Temple's bound for an electron and 5 charges in a centred flattened tetrahedron

Centre 1 (charge 2) is at (0,0,0); centres 2,3 (charge −0.25) are at height z = 0.56, 1.92 from the z axis, at azimuths 0° and 180°; centres 4,5 (charge −0.25) are at height z = −0.56, 1.92 from the z axis, at azimuths 90° and 270°. They are held fixed. An electron in ℝ³, at distances r₁, …, r₅ from them, has H = −½Δ − 2/r₁ + 0.25/r₂ + 0.25/r₃ + 0.25/r₄ + 0.25/r₅ in atomic units. We enclose its ground energy E from a trial function's mean ⟨H⟩ and variance σ².

Bounds are rounded outwards (lower ones down, upper ones up), and gaps come from the printed numbers. Each basis's ⟨H⟩ and Eckart's numerator are rounded up, and ρ and Eckart's denominator down.

The point group D₂d makes the sites within {2–5} equivalent. The distances, which the sums use unrounded, are
site | to 1 | to 2 | to 3 | to 4 | to 5 | others' charge/distance, summed | ⟨H⟩ in its 1s orbital
1 | 0 | 2 | 2 | 2 | 2 | −0.500 | −1.50
2 | 2 | 0 | 3.84 | 2.94 | 2.94 | 0.765 | –

The ground state has no node, so the group leaves it unchanged, and all trial functions below are invariant too. If ρ is at most the next level of that symmetry, then ⟨(H−E)(H−ρ)⟩ ≥ 0, so E ≥ ⟨H⟩ − σ²/(ρ − ⟨H⟩) once ⟨H⟩ < ρ. Birman–Schwinger with N Sturmian shells on each of the 5 sites and a bounded tail certifies these floors under the first three such levels:
N | lowest | second | third | time
2 | −1.90 | −0.250 | −0.223 | 20 ms
4 | −1.64 | −0.214 | −0.0853 | 30 ms
6 | −1.57 | −0.202 | −0.0791 | 30 ms
8 | −1.54 | −0.196 | −0.0768 | 70 ms
12 | −1.52 | −0.190 | −0.0742 | 0.8 s
13 | −1.513 | −0.1883 | −0.07376 | 1.6 s
So take ρ = −0.189.

As a first trial function u, add up
2e^(−0.3r₁²) + 10e^(−1.5r₁²) + 9e^(−10r₁²).
With T = −½Δ and V = T − H, normalized u has ⟨T⟩ = 1.81, ⟨V⟩ = 3.28, ‖Tu‖² = 12.53, 2⟨Tu,Vu⟩ = 30.65 and ⟨V²⟩ = 23.93. So ⟨H⟩ is in [−1.48, −1.47] and σ² = ‖Hu‖² − ⟨H⟩² ≈ 12.53 − 30.65 + 23.93 − 2.17, from unrounded integrals, is at most 3.65, which gives E ≥ −1.48 − 3.65/1.281 ≥ −4.33.

Now give each site Gaussians with exponents 0.08×2.5ʲ, j = 0–31 for s, 1–10 for p, 1–6 for d and 2–4 for f, and keep their combinations of that symmetry; the interval integrals take 4.4 s. Temple uses the Ritz vector, and Lehmann's bound is Temple's maximized over the basis, which grows in j or in angular momentum, whichever gives the smaller σ². The split is the percentage of σ² within 0.06 of a site, from 0.06 to 0.6, and beyond 0.6 (uncertified).
basis | size | ⟨H⟩ | σ² ≤ | split | Temple | Lehmann | its gap/(−E)
s, j≤3 | 8 | −1.290 | 3.83 | 36/55/9 | −4.77 | −1.75 | 31%
s, j≤6 | 14 | −1.494 | 3.10 | 86/14/<1 | −3.87 | −1.74 | 16%
s, j≤10 | 22 | −1.501 | 0.634 | 99/1/<1 | −1.99 | −1.67 | 11%
s, j≤15 | 32 | −1.5011 | 0.0669 | 99/<1/1 | −1.553 | −1.543 | 2.8%
s, j≤20 | 42 | −1.50111 | 0.00735 | 92/2/6 | −1.5068 | −1.5066 | 0.37%
s, j≤25 | 52 | −1.501119 | 0.00126 | 55/10/35 | −1.50208 | −1.50206 | 0.063%
s, j≤31 | 64 | −1.501119 | 0.000623 | 8/20/72 | −1.50160 | −1.50158 | 0.031%
sp, j≤31 | 84 | −1.501198 | 0.000282 | 19/14/67 | −1.50142 | −1.50139 | 0.013%
spd, j≤31 | 108 | −1.5012242 | 0.000111 | 45/13/42 | −1.501309 | −1.501299 | 0.0050%
spdf, j≤31 | 123 | −1.5012260 | 9.12×10⁻⁵ | 54/15/31 | −1.501296 | −1.501286 | 0.0040%
In the last row Temple's bound is 9.12×10⁻⁵/1.31 ≈ 7.0×10⁻⁵ under ⟨H⟩, and beats the Sturmian floor −1.513.

Raising the top exponent from 763 to 74506 divides σ² by 9.5 and lifts Temple's bound by 0.44, while the unrounded ⟨H⟩ moves by 3×10⁻⁵. A missing cusp costs variance in proportion to (charge × ψ)² at the site. The best ψ has |ψ| = 1.6 at {1} and |ψ| = 0.025 at {2–5}, which, counting every site, predicts shares of 100% and <1%; within 0.06 of the sites, the row s, j≤15 has 100% and <1%. In the row s, j≤3, Lehmann's vector cuts Temple's error, measured from −1.5012260, 13-fold although only 9% of it is the wanted state; 90% is the last row's second Ritz state, at −0.177.

Leaving out some of the 123 functions moves the two unrounded bounds as follows:
left out | ⟨H⟩ rises by | Lehmann falls by
j>10 | 3.1×10⁻⁵ | 0.15
exponents up to 0.2 | 0.00013 | 8.8×10⁻⁵
p | 9.7×10⁻⁶ | 6.2×10⁻⁵
d | 1.8×10⁻⁵ | 6.9×10⁻⁵
f | 1.7×10⁻⁶ | 1.3×10⁻⁵
those on {1} | 0.42 | 0.27
those on {2–5} | 8.6×10⁻⁵ | 0.00051

With ρ = −0.25 from N = 2, Temple's last gap would be 7.3×10⁻⁵ in place of 7.0×10⁻⁵. Lehmann's method with two levels under ρ = −0.0738 gives E ≥ −1.501282. Its floor for the second level of this symmetry is no better than the Sturmian one, which, with the second Ritz value, puts that level in [−0.189, −0.177], which is [1.312, 1.325] above E. By Eckart's inequality, at most (⟨H⟩ − E)/(ρ − E) ≤ 5.6×10⁻⁵/1.31 ≤ 4.3×10⁻⁵ of the last Ritz vector's squared norm lies outside the true state. Altogether −1.501282 ≤ E ≤ −1.501226.